# Finding the square that refutes an approximate density matrix: the π electrons of nitryl fluoride

Nitryl fluoride (FNO₂, SMILES F[N+](=O)[O-], with its heavy atoms numbered from the left). Bond lengths in Å: N–O3, N–O4 1.15. We keep 6 electrons in 4 delocalized RHF/6-31G orbitals, named by their main parts, and freeze the other 26. Filled in the mean field: 1 = p(N) + p(O3) + p(O4), 2 = p(F), 3 = p(O3) − p(O4). Empty: 4 = p(N) − p(O3) − p(O4).

H = Σ h_pq E_pq + ½ Σ (pq|rs) (E_pq E_rs − δ_qr E_ps), where E_pq = a†_p↑ a_q↑ + a†_p↓ a_q↓. It is defined by these rounded integrals, in units of 5 millihartree, with h_pq = h_qp and (pq|rs) = (qp|rs) = (rs|pq). Any others are zero.
h11 = −544, h22 = −515, h33 = −457, h44 = −442, h12 = −4, h14 = −34, h24 = 10
(11|11) = 101, (11|22) = 65, (11|33) = 87, (11|44) = 104, (22|22) = 164, (22|33) = 50, (22|44) = 60, (33|33) = 102, (33|44) = 94, (44|44) = 111
(12|12) = 10, (13|13) = 25, (14|14) = 26, (23|23) = 3, (24|24) = 4, (34|34) = 31
(11|12) = −9, (11|14) = 16, (22|12) = 27, (22|14) = 5, (22|24) = −15, (33|12) = −12, (33|14) = −11, (33|24) = 8, (44|12) = −11, (44|14) = 13, (44|24) = 2
(12|24) = −5, (13|23) = −9, (13|34) = −27, (14|24) = −6, (23|34) = 10

Proved bounds are rounded outwards. Means, estimates and other approximate numbers below are rounded one at a time, so a list of them can miss its exact total in the last digit, and one that shows as zero may just be small.

Several common approximations to the lowest energy E of 6 electrons aren't the energy of any state, so they can fall below E. When one does, its one- and two-electron density matrices must give a negative mean to some operator that is really nonnegative. The aim is to find a simple one, a square |A|² = A†A, since the same squares are what a rigorous lower bound would need.

## A trial state

H is small enough to diagonalize numerically, so we use the ground state and its energy to choose a short trial state, allowing up to six configurations and 20 determinants in all. For an upper bound, mix these configurations, where |↑↓22⟩ means a†_1↑ a†_2↓ a†_3↑ a†_3↓ a†_4↑ a†_4↓ acting on the vacuum, and so on:
φ1 = |2220⟩
φ2 = |2202⟩
φ3 = |0222⟩
φ4 = |↑↓22⟩ − |↓↑22⟩
φ5 = |2↑2↓⟩ − |2↓2↑⟩
φ6 = |↑22↓⟩ − |↓22↑⟩
The determinant |2220⟩ has the energy −2·544 − 2·515 − 2·457 + 101 + 164 + 102 + 4·65 + 4·87 + 4·50 − 2·10 − 2·25 − 2·3 = −1933. By the Slater–Condon rules, the lower triangle of ⟨φi|H + 1933|φj⟩ is
φ1: 0
φ2: 31, 143
φ3: 26, 25, 222
φ4: 12, 18, −16, 444
φ5: 2, −20, 0, −30, 190
φ6: 4, 54, −2, −6, 0, 270
Take ψ = 100 φ1 − 20 φ2 − 9 φ3 − 2 φ4 − 3 φ5 + 2 φ6. Then ⟨ψ|H + 1933|ψ⟩ = −92548 and ⟨ψ|ψ⟩ = 10515, so E ≤ −1933 − 92548/10515 ≤ −1941.80.

## Three approximations

For each excited configuration φk, let v be its matrix element with φ1, d its diagonal element in the matrix above, and s = ⟨φk|φk⟩. Second-order (Epstein–Nesbet) perturbation theory gives it the amplitude −v/d and lowers the energy by v²/d. Treating the excitations as independent solves each 2 × 2 problem with φ1 exactly, which lowers the energy by √((d/2s)² + v²/s) − d/2s. The coupled electron pair approximation CEPA(0) keeps the couplings between the excitations, and solves Σ_l K_kl t_l = −v_k, with K the excited configurations' block of the matrix above. Each excitation then lowers the energy by −v t. We confine all three methods to these configurations, which we picked from the single and double excitations of φ1 in the ground state.

| configuration | v | d | s | second order | independent | CEPA(0) t | −v t |
| --- | --- | --- | --- | --- | --- | --- | --- |
| φ2 | 31 | 143 | 1 | 6.720 | 6.431 | −0.21231 | 6.582 |
| φ3 | 26 | 222 | 1 | 3.045 | 3.004 | −0.0947 | 2.462 |
| φ4 | 12 | 444 | 2 | 0.324 | 0.324 | −0.02395 | 0.287 |
| φ5 | 2 | 190 | 2 | 0.021 | 0.021 | −0.0367 | 0.073 |
| φ6 | 4 | 270 | 2 | 0.059 | 0.059 | 0.0264 | −0.106 |

The energies are about −1943.17 from second-order perturbation theory, −1942.84 from independent excitations and −1942.30 from CEPA(0). Diagonalizing gives E ≈ −1941.85 (computed, not proved), so all three are too low. Consider CEPA(0).

## Its density matrices

The linear equations make ⟨u|H − E₁|u⟩ stationary, for u = φ1 + Σ t φ and E₁ the energy of φ1, and its value is then Σ v t. So the method's energy is Σ w ⟨u|H|u⟩ for these unnormalized vectors u and weights w, with the amplitudes rounded:
u1 = φ1 − 0.212 φ2 − 0.095 φ3 − 0.024 φ4 − 0.037 φ5 + 0.026 φ6, with w = 1
u2 = φ1, with w = −0.059211
The last weight makes Σ w ⟨u|u⟩ = 1. With these rounded amplitudes, taking the means of all one- and two-electron operators by the same rule gives the energy −1942.30 and the occupations (1.979, 1.996, 1.910, 0.114), after rounding. Only φ1 has a negative weight. So a square can be negative only if it is smaller on u1 than on φ1, for their lengths.

## The search

Let P_pp = a_p↓ a_p↑ and P_pq = a_q↓ a_p↑ + a_p↓ a_q↑ remove singlet pairs, let R_pq = (√2 a_q↑ a_p↑, a_q↓ a_p↑ + a_q↑ a_p↓, √2 a_q↓ a_p↓) remove a triplet pair, and let S_pq = ½ a_p† σ a_q, with σ the Pauli matrices. Write P12 for P_pq with p = 1 and q = 2, and so on, and sum a vector's square over its components. Squares of the P and R make up the D condition, those of their adjoints the Q condition, and those of the E and S the G condition. In each of the six types P, R, P†, R†, E and S, start from an operator A that annihilates φ1, and an operator B that takes φ1, or another configuration, to the same place as A takes an excited configuration. The mean of |A + cB|² is least at c = −⟨A†B⟩/⟨B†B⟩, where it is ⟨A†A⟩ − ⟨A†B⟩²/⟨B†B⟩. To find such pairs, compute these means for every A that annihilates φ1 and every B of its type that doesn't, apart from the E_pp and S_pp.

Of the 34 pairs with |⟨A†B⟩| > 0.02 and ⟨B†B⟩ > 0.1, the table has the eight with the largest ⟨A†B⟩²/⟨B†B⟩, taking at most two of each type.

| A | B | ⟨A†A⟩ | ⟨A†B⟩ | ⟨B†B⟩ | least mean |
| --- | --- | --- | --- | --- | --- |
| P44 | P11 | 0.0551 | −0.0950 | 0.9885 | 0.0460 |
| P44 | P33 | 0.05512 | −0.21200 | 0.95506 | 0.0081 |
| P11† | P44† | 0.0090 | −0.0950 | 0.9408 | −0.0006 |
| P33† | P44† | 0.04494 | −0.21200 | 0.94079 | −0.0028 |
| E14 | E41 | 0.0219 | −0.1900 | 1.8870 | 0.0028 |
| E34 | E43 | 0.089888 | −0.424000 | 1.885668 | −0.0055 |
| S14 | S41 | 0.0144 | 0.1425 | 1.4132 | 0.0000 |
| S34 | S43 | 0.0674 | 0.3180 | 1.4143 | −0.0041 |

An operator can take part in several excitations, and then it needs a partner for each. So in each type, take up to ten operators from the leading pairs, and try every set of two to four of them that has an A and a B and is connected by means above 0.02 in size. The best set is the one whose matrix of means ⟨X†Y⟩ has the lowest eigenvalue, after a penalty for each extra operator. Of the 104 sets tried, here is the best in each type, unless it has only two operators, with the lower triangle of its matrix of means.

For removing a singlet pair:
P44: 0.0551
P11: −0.0950, 0.9885
P33: −0.2120, 0.0201, 0.9551
P12: 0.0480, 0.0019, −0.0102, 1.9779
Before rounding, its lowest eigenvalue is about −0.0012.

## A negative square

Among the best sets of each type, the most negative eigenvalue is about −0.0052, and comes from moving an electron. Rounding its eigenvector gives the square
|E34 + 0.22 E43|²
Its matrix elements ⟨u|·|u⟩ in u1 and u2 are about 0.000326 and 0.096800. With their weights these add up to about −0.00541, and exact arithmetic confirms that the sum is negative. In ψ, which is a real state, the same square has the mean 0.00088.

## Result

So it is proved that no state, pure or mixed, has these density matrices: they break the G condition. The lowest eigenvalues of the whole D, Q and G matrices, in these operators, are about −0.0014, −0.0038 and −0.0056. Imposing all three conditions and minimizing gives a lower bound of about −1941.85 (computed, not proved), which rules out the approximate energy too, by 0.45.

# The same method for the π electrons of nitryl fluoride with its N–O4 bond stretched to 2.20 Å

Nitryl fluoride (FNO₂, SMILES F[N+](=O)[O-], with its heavy atoms numbered from the left), with its N–O4 bond stretched from 1.15 to 2.20 Å. Bond lengths in Å: N–O3 1.15. We keep 6 electrons in 4 delocalized RHF/6-31G orbitals, named by their main parts, and freeze the other 26. Filled in the mean field: 1 = p(F) + p(N) + p(O3), 2 = p(F) − p(O3), 3 = p(O4). Empty: 4 = p(N) − p(O3).

H = Σ h_pq E_pq + ½ Σ (pq|rs) (E_pq E_rs − δ_qr E_ps), where E_pq = a†_p↑ a_q↑ + a†_p↓ a_q↓. It is defined by these rounded integrals, in units of 5 millihartree, with h_pq = h_qp and (pq|rs) = (qp|rs) = (rs|pq). Any others are zero.
h11 = −462, h22 = −469, h33 = −417, h44 = −386, h12 = −19, h14 = −16, h24 = 13, h34 = 1
(11|11) = 99, (11|22) = 82, (11|33) = 38, (11|44) = 106, (22|22) = 138, (22|33) = 34, (22|44) = 71, (33|33) = 158, (33|44) = 42, (44|44) = 123
(12|12) = 29, (13|13) = 1, (14|14) = 32, (24|24) = 11, (34|34) = 1
(11|12) = −11, (11|13) = −4, (11|14) = −1, (11|23) = 2, (11|24) = 4, (11|34) = 3, (22|12) = 33, (22|13) = −2, (22|14) = −4, (22|23) = 1, (22|24) = −13, (22|34) = 1, (33|12) = −1, (33|13) = 6, (33|14) = 6, (33|23) = −4, (33|24) = −2, (33|34) = −6, (44|12) = −22, (44|13) = −4, (44|14) = 7, (44|23) = 2, (44|24) = 5, (44|34) = 3
(12|13) = 2, (12|14) = 5, (12|23) = −1, (12|24) = −13, (12|34) = −1, (13|14) = 2, (13|24) = −1, (13|34) = −1, (14|23) = −1, (14|24) = −14, (14|34) = −2, (23|24) = 1, (24|34) = 1

Several common approximations to the lowest energy E of 6 electrons aren't the energy of any state, so they can fall below E.

## A trial state

H is small enough to diagonalize numerically, so we use the ground state and its energy to choose a short trial state, allowing up to six configurations and 20 determinants in all. For an upper bound, mix these configurations, where |↑↓22⟩ means a†_1↑ a†_2↓ a†_3↑ a†_3↓ a†_4↑ a†_4↓ acting on the vacuum, and so on:
φ1 = |2220⟩
φ2 = |0222⟩
φ3 = |↑↓22⟩ − |↓↑22⟩
φ4 = |2022⟩
φ5 = |↑2↓2⟩ − |↓2↑2⟩
φ6 = |↑22↓⟩ − |↓22↑⟩
The determinant |2220⟩ has the energy −2·462 − 2·469 − 2·417 + 99 + 138 + 158 + 4·82 + 4·38 + 4·34 − 2·29 − 2·1 = −1745. By the Slater–Condon rules, the lower triangle of ⟨φi|H + 1745|φj⟩ is
φ1: 0
φ2: 32, 184
φ3: 28, −36, 440
φ4: 11, 29, −124, 271
φ5: 4, −6, 4, 2, 368
φ6: 2, 18, 10, 26, 4, 238
Take ψ = 100 φ1 − 18 φ2 − 9 φ3 − 6 φ4 − φ5 + φ6. Then ⟨ψ|H + 1745|ψ⟩ = −93642 and ⟨ψ|ψ⟩ = 10526, so E ≤ −1745 − 93642/10526 ≤ −1753.89.

## Three approximations

| configuration | v | d | s | second order | independent | CEPA(0) t | −v t |
| --- | --- | --- | --- | --- | --- | --- | --- |
| φ2 | 32 | 184 | 1 | 5.5652 | 5.4064 | −0.18458 | 5.9066 |
| φ3 | 28 | 440 | 2 | 1.7818 | 1.7676 | −0.09796 | 2.7429 |
| φ4 | 11 | 271 | 1 | 0.4465 | 0.4458 | −0.06722 | 0.7394 |
| φ5 | 4 | 368 | 2 | 0.0435 | 0.0435 | −0.012636 | 0.0505 |
| φ6 | 2 | 238 | 2 | 0.0168 | 0.0168 | 0.01723 | −0.0345 |

The energies are about −1752.85 from second-order perturbation theory, −1752.68 from independent excitations and −1754.40 from CEPA(0). Diagonalizing gives E ≈ −1753.96 (computed, not proved), so one of them is too low. Consider CEPA(0).

## Its density matrices

The linear equations make ⟨u|H − E₁|u⟩ stationary, for u = φ1 + Σ t φ and E₁ the energy of φ1, and its value is then Σ v t. So the method's energy is Σ w ⟨u|H|u⟩ for these unnormalized vectors u and weights w, with the amplitudes rounded:
u1 = φ1 − 0.185 φ2 − 0.098 φ3 − 0.067 φ4 − 0.013 φ5 + 0.017 φ6, with w = 1
u2 = φ1, with w = −0.058838
With these rounded amplitudes, taking the means of all one- and two-electron operators by the same rule gives the energy −1754.40 and the occupations (1.911, 1.972, 2.000, 0.117), after rounding. Only φ1 has a negative weight. So a square can be negative only if it is smaller on u1 than on φ1, for their lengths.

## The search

Of the 28 pairs with |⟨A†B⟩| > 0.02 and ⟨B†B⟩ > 0.1, the table has the eight with the largest ⟨A†B⟩²/⟨B†B⟩, taking at most two of each type.

| A | B | ⟨A†A⟩ | ⟨A†B⟩ | ⟨B†B⟩ | least mean |
| --- | --- | --- | --- | --- | --- |
| P44 | P11 | 0.0583 | −0.1850 | 0.9457 | 0.0221 |
| P44 | P12 | 0.0583 | 0.1960 | 1.9217 | 0.0383 |
| P11† | P44† | 0.03422 | −0.18500 | 0.94116 | −0.0021 |
| P12† | P44† | 0.0384 | 0.1960 | 0.9412 | −0.0024 |
| E14 | E41 | 0.0892 | −0.3700 | 1.8835 | 0.0165 |
| E14 | E42 | 0.08915 | 0.19600 | 1.88290 | 0.0687 |
| S14 | S41 | 0.0660 | 0.2775 | 1.4117 | 0.0115 |
| S24 | S41 | 0.0211 | −0.1470 | 1.4117 | 0.0058 |

Of the 114 sets tried, here is the best in each type, unless it has only two operators, with the lower triangle of its matrix of means.

For removing a singlet pair:
P44: 0.0583
P11: −0.1850, 0.9457
P22: −0.0670, 0.0124, 0.9763
P12: 0.1960, 0.0131, 0.0363, 1.9217
Before rounding, its lowest eigenvalue is about −0.0031.

For adding a singlet pair:
P11†: 0.0342
P12†: −0.0363, 0.0384
P44†: −0.1850, 0.1960, 0.9412
Before rounding, its lowest eigenvalue is about −0.0042.

For moving an electron:
E14: 0.0892
E24: −0.0494, 0.0282
E41: −0.3700, 0.1960, 1.8835
E42: 0.1960, −0.1340, 0.0000, 1.8829
Before rounding, its lowest eigenvalue is about −0.0057.

For moving an electron with a spin matrix:
S14: 0.0660
S24: −0.0370, 0.0211
S41: 0.2775, −0.1470, 1.4117
S42: −0.1470, 0.1005, 0.0000, 1.4122
Before rounding, its lowest eigenvalue is about −0.0049.

## A negative square

Among the best sets of each type, the most negative eigenvalue is about −0.0057, and comes from moving an electron. Rounding its eigenvector gives the square
|E14 − 0.71 E24 + 0.27 E41 − 0.15 E42|²
Its matrix elements ⟨u|·|u⟩ in u1 and u2 are about 0.00211 and 0.19080. With their weights these add up to about −0.00912, and exact arithmetic confirms that the sum is negative. In ψ, which is a real state, the same square has the mean 0.00247.

## Result

So it is proved that no state, pure or mixed, has these density matrices: they break the G condition. The lowest eigenvalues of the whole D, Q and G matrices, in these operators, are about −0.0034, −0.0045 and −0.0069. Imposing all three conditions and minimizing gives a lower bound of about −1753.96 (computed, not proved), which rules out the approximate energy too, by 0.44.

# The same method for one C=O bond of cyclopropenone

Cyclopropenone (C₃H₂O, SMILES O=C1C=C1, with its heavy atoms numbered from the left). Bond lengths in Å: O–C2 1.19. We keep 4 electrons in 4 localized RHF/6-31G* orbitals, and freeze the other 24. Filled in the mean field: 1 = σ(O–C2), 2 = π(O–C2). Empty: 3 = π*(O–C2), 4 = σ*(O–C2).

H = Σ h_pq E_pq + ½ Σ (pq|rs) (E_pq E_rs − δ_qr E_ps), where E_pq = a†_p↑ a_q↑ + a†_p↓ a_q↓. It is defined by these rounded integrals, in millihartree, with h_pq = h_qp and (pq|rs) = (qp|rs) = (rs|pq). Any others are zero.
h11 = −3378, h22 = −2346, h33 = −1613, h44 = −1643, h14 = −285, h23 = −254
(11|11) = 914, (11|22) = 654, (11|33) = 547, (11|44) = 784, (22|22) = 627, (22|33) = 481, (22|44) = 601, (33|33) = 522, (33|44) = 542, (44|44) = 732
(12|12) = 84, (13|13) = 26, (14|14) = 175, (23|23) = 124, (24|24) = 35, (34|34) = 44
(11|14) = 92, (11|23) = 66, (22|14) = 105, (22|23) = 122, (33|14) = −18, (33|23) = −14, (44|14) = 68, (44|23) = 52
(12|13) = 1, (12|24) = 16, (12|34) = 50, (13|24) = 28, (13|34) = −13, (14|23) = 112, (24|34) = −1

Several common approximations to the lowest energy E of 4 electrons aren't the energy of any state, so they can fall below E.

## A trial state

H is small enough to diagonalize numerically, so we use the ground state and its energy to choose a short trial state, allowing up to six configurations and 20 determinants in all. For an upper bound, mix these configurations, where |2↑↓0⟩ means a†_1↑ a†_1↓ a†_2↑ a†_3↓ acting on the vacuum, and so on:
φ1 = |2200⟩
φ2 = |↑↑↓↓⟩ − 2|↑↓↑↓⟩ + |↑↓↓↑⟩ + |↓↑↑↓⟩ − 2|↓↑↓↑⟩ + |↓↓↑↑⟩
φ3 = |2020⟩
φ4 = |0202⟩
φ5 = |2↑↓0⟩ − |2↓↑0⟩
φ6 = |2002⟩
The determinant |2200⟩ has the energy −2·3378 − 2·2346 + 914 + 627 + 4·654 − 2·84 = −7459. By the Slater–Condon rules, the lower triangle of ⟨φi|H + 7459|φj⟩ is
φ1: 0
φ2: 672, 26886
φ3: 124, 372, 1049
φ4: 175, 372, 0, 3174
φ5: −2, −732, −274, 0, 1110
φ6: 35, −300, 44, 84, −2, 1849
Take ψ = 200 φ1 − 5 φ2 − 23 φ3 − 10 φ4 − 8 φ5 − 3 φ6. Then ⟨ψ|H + 7459|ψ⟩ = −1622864 and ⟨ψ|ψ⟩ = 41066, so E ≤ −7459 − 1622864/41066 ≤ −7498.5.

## Three approximations

| configuration | v | d | s | second order | independent | CEPA(0) t | −v t |
| --- | --- | --- | --- | --- | --- | --- | --- |
| φ2 | 672 | 26886 | 12 | 16.80 | 16.67 | −0.024 | 16.13 |
| φ3 | 124 | 1049 | 1 | 14.66 | 14.46 | −0.1204 | 14.93 |
| φ4 | 175 | 3174 | 1 | 9.65 | 9.62 | −0.051856 | 9.07 |
| φ5 | −2 | 1110 | 2 | 0.00 | 0.00 | −0.044 | −0.09 |
| φ6 | 35 | 1849 | 1 | 0.66 | 0.66 | −0.0176 | 0.62 |

The energies are about −7500.8 from second-order perturbation theory, −7500.4 from independent excitations and −7499.7 from CEPA(0). Diagonalizing gives E ≈ −7499.9 (computed, not proved), so two of them are too low. Consider independent excitations.

## Its density matrices

For u = φ1 + t φk, and E₁ the energy of φ1, ⟨u|H − E₁|u⟩ is 2tv + t²d. Dividing by ⟨u|u⟩ and minimizing solves the 2 × 2 problem. So the method's energy is Σ w ⟨u|H|u⟩ for these unnormalized vectors u and weights w, with the amplitudes rounded:
u1 = φ1 − 0.025 φ2, with w = 1/1.0075
u2 = φ1 − 0.117 φ3, with w = 1/1.013689
u3 = φ1 − 0.055 φ4, with w = 1/1.003025
u4 = φ1 + 0.002 φ5, with w = 1/1.000008
u5 = φ1 − 0.019 φ6, with w = 1/1.000361
u6 = φ1, with w = −4
With these rounded amplitudes, taking the means of all one- and two-electron operators by the same rule gives the energy −7500.4 and the occupations (1.987, 1.965, 0.034, 0.014), after rounding. Only φ1 has a negative weight. So a square can be negative only if it is smaller on the other vectors, taken together, than on φ1, for their lengths.

## The search

Of the 20 pairs with |⟨A†B⟩| > 0.02 and ⟨B†B⟩ > 0.1, the table has the eight with the largest ⟨A†B⟩²/⟨B†B⟩, taking at most two of each type.

| A | B | ⟨A†A⟩ | ⟨A†B⟩ | ⟨B†B⟩ | least mean |
| --- | --- | --- | --- | --- | --- |
| P33 | P22 | 0.0135 | −0.1154 | 0.9787 | −0.0001 |
| P34 | P12 | 0.0112 | −0.1489 | 1.9625 | −0.0001 |
| P12† | P34† | 0.0112 | −0.1489 | 1.9625 | −0.0001 |
| P22† | P33† | 0.0139 | −0.1154 | 0.9790 | 0.0003 |
| E14 | E32 | 0.0172 | −0.1489 | 1.9685 | 0.0059 |
| E23 | E32 | 0.0382 | −0.2308 | 1.9685 | 0.0111 |
| S14 | S41 | 0.0055 | 0.0823 | 1.4847 | 0.0009 |
| S23 | S32 | 0.0212 | 0.1731 | 1.4690 | 0.0008 |

Of the 33 sets tried, here is the best in each type, unless it has only two operators, with the lower triangle of its matrix of means.

For moving an electron:
E14: 0.0172
E23: 0.0000, 0.0382
E32: −0.1489, −0.2308, 1.9685
E41: −0.1097, −0.1489, 0.0000, 1.9895
Before rounding, its lowest eigenvalue is about −0.0251.

For moving an electron with a spin matrix:
S14: 0.0055
S23: 0.0000, 0.0212
S32: 0.0372, 0.1731, 1.4690
S41: 0.0823, 0.0372, 0.0000, 1.4847
Before rounding, its lowest eigenvalue is about −0.0065.

## A negative square

Among the best sets of each type, the most negative eigenvalue is about −0.0251, and comes from moving an electron. Rounding its eigenvector gives the square
|E14 + 0.99 E23 + 0.19 E32 + 0.13 E41|²
Its matrix elements ⟨u|·|u⟩ in u1, u2, u3, u4, u5 and u6 are about 0.033262, 0.045265, 0.083668, 0.106017, 0.106000 and 0.106000. With their weights these add up to about −0.05094, and exact arithmetic confirms that the sum is negative. In ψ, which is a real state, the same square has the mean 0.00889.

## Result

So it is proved that no state, pure or mixed, has these density matrices: they break the G condition. The lowest eigenvalues of the whole D, Q and G matrices, in these operators, are about −0.0023, −0.0011 and −0.0251. Imposing all three conditions and minimizing gives a lower bound of about −7501.0 (computed, not proved), which is 0.6 below the approximate energy. So these squares rule out the method's density matrices, but this bound doesn't rule out its energy.

# The same method for 6 electrons in 5 orbitals of fulminic acid with its N–C–H angle at 155°

Fulminic acid (CHNO, SMILES C#[N+][O-]), with its N–C–H angle set to 155°. It lies in the xy plane. Bond lengths in Å: C–N 1.15; N–O 1.18. We keep 6 electrons in 5 delocalized RHF/6-31G orbitals, named by their main parts, and freeze the other 16. Filled in the mean field: 1 = p(O) + π(C–N), 2 = πz(C–N), 3 = p(O) − π(C–N). Empty: 4 = πz*(C–N), 5 = π*(C–N–O).

H = Σ h_pq E_pq + ½ Σ (pq|rs) (E_pq E_rs − δ_qr E_ps), where E_pq = a†_p↑ a_q↑ + a†_p↓ a_q↓. It is defined by these rounded integrals, in units of 10 millihartree, with h_pq = h_qp and (pq|rs) = (qp|rs) = (rs|pq). Any others are zero.
h11 = −283, h22 = −275, h33 = −233, h44 = −231, h55 = −228, h13 = 7, h15 = 27, h24 = 28, h35 = −12
(11|11) = 51, (11|22) = 44, (11|33) = 44, (11|44) = 44, (11|55) = 48, (22|22) = 54, (22|33) = 37, (22|44) = 52, (22|55) = 48, (33|33) = 46, (33|44) = 40, (33|55) = 43, (44|44) = 52, (44|55) = 49, (55|55) = 53
(12|12) = 2, (13|13) = 14, (14|14) = 1, (15|15) = 11, (23|23) = 1, (24|24) = 15, (25|25) = 2, (34|34) = 1, (35|35) = 13, (45|45) = 2
(11|13) = 2, (11|15) = −8, (11|24) = −9, (11|35) = 8, (22|13) = −8, (22|15) = −8, (22|24) = −6, (22|35) = −2, (33|13) = 6, (33|15) = 3, (33|24) = −2, (33|35) = 5, (44|13) = −5, (44|15) = −5, (44|24) = −4, (44|35) = −1, (55|13) = −6, (55|15) = −6, (55|24) = −4, (55|35) = −1
(12|14) = −1, (12|23) = −1, (12|25) = −1, (12|45) = 1, (13|15) = 4, (13|24) = −3, (13|35) = 10, (14|25) = 1, (15|24) = 8, (15|35) = −3, (23|45) = −1, (24|35) = −8, (25|34) = −1

Several common approximations to the lowest energy E of 6 electrons aren't the energy of any state, so they can fall below E.

## A trial state

H is small enough to diagonalize numerically, so we use the ground state and its energy to choose a short trial state, allowing up to six configurations and 20 determinants in all. For an upper bound, mix these configurations, where |↑↑2↓↓⟩ means a†_1↑ a†_2↑ a†_3↑ a†_3↓ a†_4↓ a†_5↓ acting on the vacuum, and so on:
φ1 = |22200⟩
φ2 = |20220⟩
φ3 = |22002⟩
φ4 = |↑↑2↓↓⟩ − |↑↓2↑↓⟩ − |↓↑2↓↑⟩ + |↓↓2↑↑⟩
φ5 = |2↑↑↓↓⟩ + |2↑↓↑↓⟩ − 2|2↑↓↓↑⟩ − 2|2↓↑↑↓⟩ + |2↓↑↓↑⟩ + |2↓↓↑↑⟩
φ6 = |02202⟩
The determinant |22200⟩ has the energy −2·283 − 2·275 − 2·233 + 51 + 54 + 46 + 4·44 + 4·44 + 4·37 − 2·2 − 2·14 − 2·1 = −965. By the Slater–Condon rules, the lower triangle of ⟨φi|H + 965|φj⟩ is
φ1: 0
φ2: 15, 100
φ3: 13, 0, 81
φ4: 30, 30, 0, 538
φ5: 48, 42, 42, 18, 1158
φ6: 11, 0, 14, 30, 0, 126
Take ψ = 100 φ1 − 12 φ2 − 12 φ3 − 4 φ4 − 3 φ5 − 6 φ6. Then ⟨ψ|H + 965|ψ⟩ = −70754 and ⟨ψ|ψ⟩ = 10496, so E ≤ −965 − 70754/10496 ≤ −971.74.

## Three approximations

| configuration | v | d | s | second order | independent | CEPA(0) t | −v t |
| --- | --- | --- | --- | --- | --- | --- | --- |
| φ2 | 15 | 100 | 1 | 2.25 | 2.20 | −0.123 | 1.85 |
| φ3 | 13 | 81 | 1 | 2.09 | 2.04 | −0.1335 | 1.74 |
| φ4 | 30 | 538 | 4 | 1.67 | 1.65 | −0.0444 | 1.33 |
| φ5 | 48 | 1158 | 12 | 1.99 | 1.95 | −0.0314 | 1.51 |
| φ6 | 11 | 126 | 1 | 0.96 | 0.95 | −0.062 | 0.68 |

The energies are about −973.96 from second-order perturbation theory, −973.79 from independent excitations and −972.11 from CEPA(0). Diagonalizing gives E ≈ −972.52 (computed, not proved), so two of them are too low. Consider independent excitations.

## Its density matrices

For u = φ1 + t φk, and E₁ the energy of φ1, ⟨u|H − E₁|u⟩ is 2tv + t²d. Dividing by ⟨u|u⟩ and minimizing solves the 2 × 2 problem. So the method's energy is Σ w ⟨u|H|u⟩ for these unnormalized vectors u and weights w, with the amplitudes rounded:
u1 = φ1 − 0.147 φ2, with w = 1/1.021609
u2 = φ1 − 0.157 φ3, with w = 1/1.024649
u3 = φ1 − 0.055 φ4, with w = 1/1.0121
u4 = φ1 − 0.041 φ5, with w = 1/1.020172
u5 = φ1 − 0.087 φ6, with w = 1/1.007569
u6 = φ1, with w = −4
With these rounded amplitudes, taking the means of all one- and two-electron operators by the same rule gives the energy −973.79 and the occupations (1.973, 1.926, 1.932, 0.074, 0.095), after rounding. Only φ1 has a negative weight. So a square can be negative only if it is smaller on the other vectors, taken together, than on φ1, for their lengths.

## The search

Of the 32 pairs with |⟨A†B⟩| > 0.02 and ⟨B†B⟩ > 0.1, the table has the eight with the largest ⟨A†B⟩²/⟨B†B⟩, taking at most two of each type.

| A | B | ⟨A†A⟩ | ⟨A†B⟩ | ⟨B†B⟩ | least mean |
| --- | --- | --- | --- | --- | --- |
| P45 | P23 | 0.0356 | 0.2411 | 1.8877 | 0.0048 |
| P55 | P33 | 0.03157 | −0.15322 | 0.95617 | 0.0070 |
| P23† | P45† | 0.02966 | 0.24114 | 1.86674 | −0.0015 |
| P33† | P55† | 0.0241 | −0.1532 | 0.9367 | −0.0010 |
| E24 | E42 | 0.0959 | −0.2878 | 1.9478 | 0.0534 |
| E35 | E53 | 0.07777 | −0.30645 | 1.91502 | 0.0287 |
| S24 | S42 | 0.0342 | 0.2158 | 1.4232 | 0.0015 |
| S35 | S53 | 0.0386 | 0.2298 | 1.4165 | 0.0013 |

Of the 61 sets tried, here is the best in each type, unless it has only two operators, with the lower triangle of its matrix of means.

For removing a singlet pair:
P45: 0.0356
P12: −0.1087, 1.9050
P23: 0.2411, 0.0000, 1.8877
Before rounding, its lowest eigenvalue is about −0.0013.

For removing a triplet pair:
R45: 0.0278
R12: 0.3261, 5.7149
R23: 0.2411, 0.0000, 5.5841
Before rounding, its lowest eigenvalue is about −0.0012.

For adding a singlet pair:
P12†: 0.0060
P23†: 0.0000, 0.0297
P45†: −0.1087, 0.2411, 1.8667
Before rounding, its lowest eigenvalue is about −0.0147.

For adding a triplet pair:
R12†: 0.0179
R23†: 0.0000, 0.0099
R45†: 0.3261, 0.2411, 5.5211
Before rounding, its lowest eigenvalue is about −0.0151.

For moving an electron:
E24: 0.0959
E35: 0.0000, 0.0778
E42: −0.2878, 0.2411, 1.9478
E53: 0.2411, −0.3064, 0.0000, 1.9150
Before rounding, its lowest eigenvalue is about −0.0598.

For moving an electron with a spin matrix:
S24: 0.0342
S35: 0.0000, 0.0386
S42: 0.2158, −0.0603, 1.4232
S53: −0.0603, 0.2298, 0.0000, 1.4165
Before rounding, its lowest eigenvalue is about −0.0194.

## A negative square

Among the best sets of each type, the most negative eigenvalue is about −0.0598, and comes from moving an electron. Rounding its eigenvector gives the square
|−0.85 E24 + E35 − 0.24 E42 + 0.26 E53|²
Its matrix elements ⟨u|·|u⟩ in u1, u2, u3, u4, u5 and u6 are about 0.16459, 0.13926, 0.27010, 0.07950, 0.25127 and 0.25040. With their weights these add up to about −0.11040, and exact arithmetic confirms that the sum is negative. In ψ, which is a real state, the same square has the mean 0.03290.

## Result

So it is proved that no state, pure or mixed, has these density matrices: they break the G condition. The lowest eigenvalues of the whole D, Q and G matrices, in these operators, are about −0.0013, −0.0151 and −0.0969. Imposing all three conditions and minimizing gives a lower bound of about −972.89 (computed, not proved), which rules out the approximate energy too, by 0.90.